A strict-correlation bound on the ground state of five electrons hopping on 10 sites of a triangular lattice

A finite lattice model has five spin-polarized electrons, at most one per site. Along two unit vectors at 60°, the sites are A (1,0), B (2,0), C (3,0), D (1,1), E (2,1), F (0,2), G (1,2), H (2,2), J (3,2), K (1,3):

  A B C
   D E
  F G H J
     K

The Coulomb pair energy 120/r is rounded to w = 120, 69, 60, 45, 40, 35 at squared distances r² = 1, 3, 4, 7, 9, 12. An attraction −w to each of D and K (−170 on the site itself) gives the rounded site energies v = A −160, B −165, C −114, D −230, E −189, F −189, G −240, H −189, J −114, K −230. With n_i counting the particles on site i, the Hamiltonian is Ĥ = T + Σ v_i n_i + W, where W is the total repulsion and T hops with amplitude −t = −30 along the bonds AB, AD, BC, BD, BE, CE, DE, DF, DG, EG, EH, FG, GH, GK, HJ, HK. E₀ is its lowest eigenvalue.

Bounds are rounded outwards (lower ones down, upper ones up). Gaps come from the printed numbers.

The pair energies are
    B   C   D   E   F   G   H   J   K
A 120  60 120  69  69  60  45  35  40
B     120 120 120  60  69  60  45  45
C          69 120  45  60  69  60  45
D             120 120 120  69  45  60
E                  69 120 120  69  69
F                     120  60  40  69
G                         120  60 120
H                             120 120
J                                  69

Upper bounds. Without hopping, the best configuration (list of occupied sites) is AEFJK, with repulsion 69 + 69 + 35 + 40 + 69 + 69 + 69 + 40 + 69 + 69 = 598 and site energy −882, so E₀ ≤ −284. A trial vector from diagonalizing 252 states gives E₀ ≤ −433.88, with ⟨n⟩ = A 0.81, B 0.28, C 0.40, D 0.26, E 0.35, F 0.72, G 0.24, H 0.25, J 0.78, K 0.91. Gaps are relative to the 149.88 that hopping gains.

Lower bounds. For any potential u, Ĥ = (T + Σ (v_i + u_i) n_i) + (W − Σ u_i n_i). The first part describes free fermions, and is at least the sum of its lowest filled levels, which are rounded down here. The second is classical, and is at least its minimum over the 252 configurations.
1. Take u = 0. The filled levels sum to −323.91 − 260.42 − 218.35 − 204.65 − 172.92 = −1180.25. The classical minimum is 532, at ACFJK. So E₀ ≥ −648.25 (gap 143%).
2. Take u = −v, which leaves bare hopping. The filled levels sum to −113.80 − 59.09 − 34.19 − 12.44 − 1.87 = −221.39. The classical minimum is 598 − 882 = −284, at AEFJK. So E₀ ≥ −505.39 (gap 48%).
3. Take the mean field of the trial occupations, Σ_{j≠i} w_ij ⟨n_j⟩, rounded and shifted: u = (15, 132, 57, 186, 157, 47, 201, 179, 0, 28). The filled levels sum to −216.35 − 177.86 − 150.95 − 122.99 − 106.33 = −774.48. The classical minimum is 876 − 755 = 121, at BCDGH. So E₀ ≥ −653.48 (gap 147%).
4. Maximize over u, which is Kohn–Sham theory with the strictly correlated functional, and round: u = (25, 76, 15, 115, 91, 40, 120, 100, 0, 34). The filled levels sum to −235.66 − 200.00 − 160.23 − 143.86 − 126.52 = −866.27. The classical minimum is 663 − 255 = 408, at ABGJK (tied with ACDHK, ACFGH, ACFHK, AEFJK, BDFHJ, BDFJK and BDGJK). So E₀ ≥ −458.27 (gap 16%).

Before u is rounded, mixtures of the free ground states and of the classical minima share one density, A 0.75, B 0.27, C 0.32, D 0.31, E 0.40, F 0.70, G 0.31, H 0.32, J 0.68, K 0.93 (uncertified; rounding makes them total 4.99). The determinant of the filled levels is itself a trial state, with energy at most −425.8. The gap of 24.39 has two sources: the trial vector lies 5.37 above step 4's sum of levels and 19.02 above its classical minimum. Eight of the vector's likeliest configurations are
configuration | repulsion W | Σu | W − Σu above its minimum | probability
AEFJK | 598 | 190 | 0 | 0.151
ACFJK | 532 | 114 | 10 | 0.111
ABFJK | 592 | 175 | 9 | 0.078
ACFHK | 622 | 214 | 0 | 0.047
ACGJK | 609 | 194 | 7 | 0.041
ACDJK | 603 | 189 | 6 | 0.034
AEFHK | 730 | 290 | 32 | 0.031
ABFHK | 688 | 275 | 5 | 0.029

Changing the hopping, with u optimized anew and each gap relative to that hopping's gain:
t | E₀ ≥, with u = 0 | E₀ ≥, best u | E₀ ≤ | gap
2 | −548.4 | −286.85 | −285.52 | 88%
8 | −559.6 | −315.41 | −305.15 | 49%
20 | −600.5 | −391.02 | −370.32 | 24%
30 | −648.3 | −458.27 | −433.88 | 16%
80 | −976.4 | −812.04 | −783.12 | 5.8%
200 | −1845.3 | −1689.22 | −1658.07 | 2.3%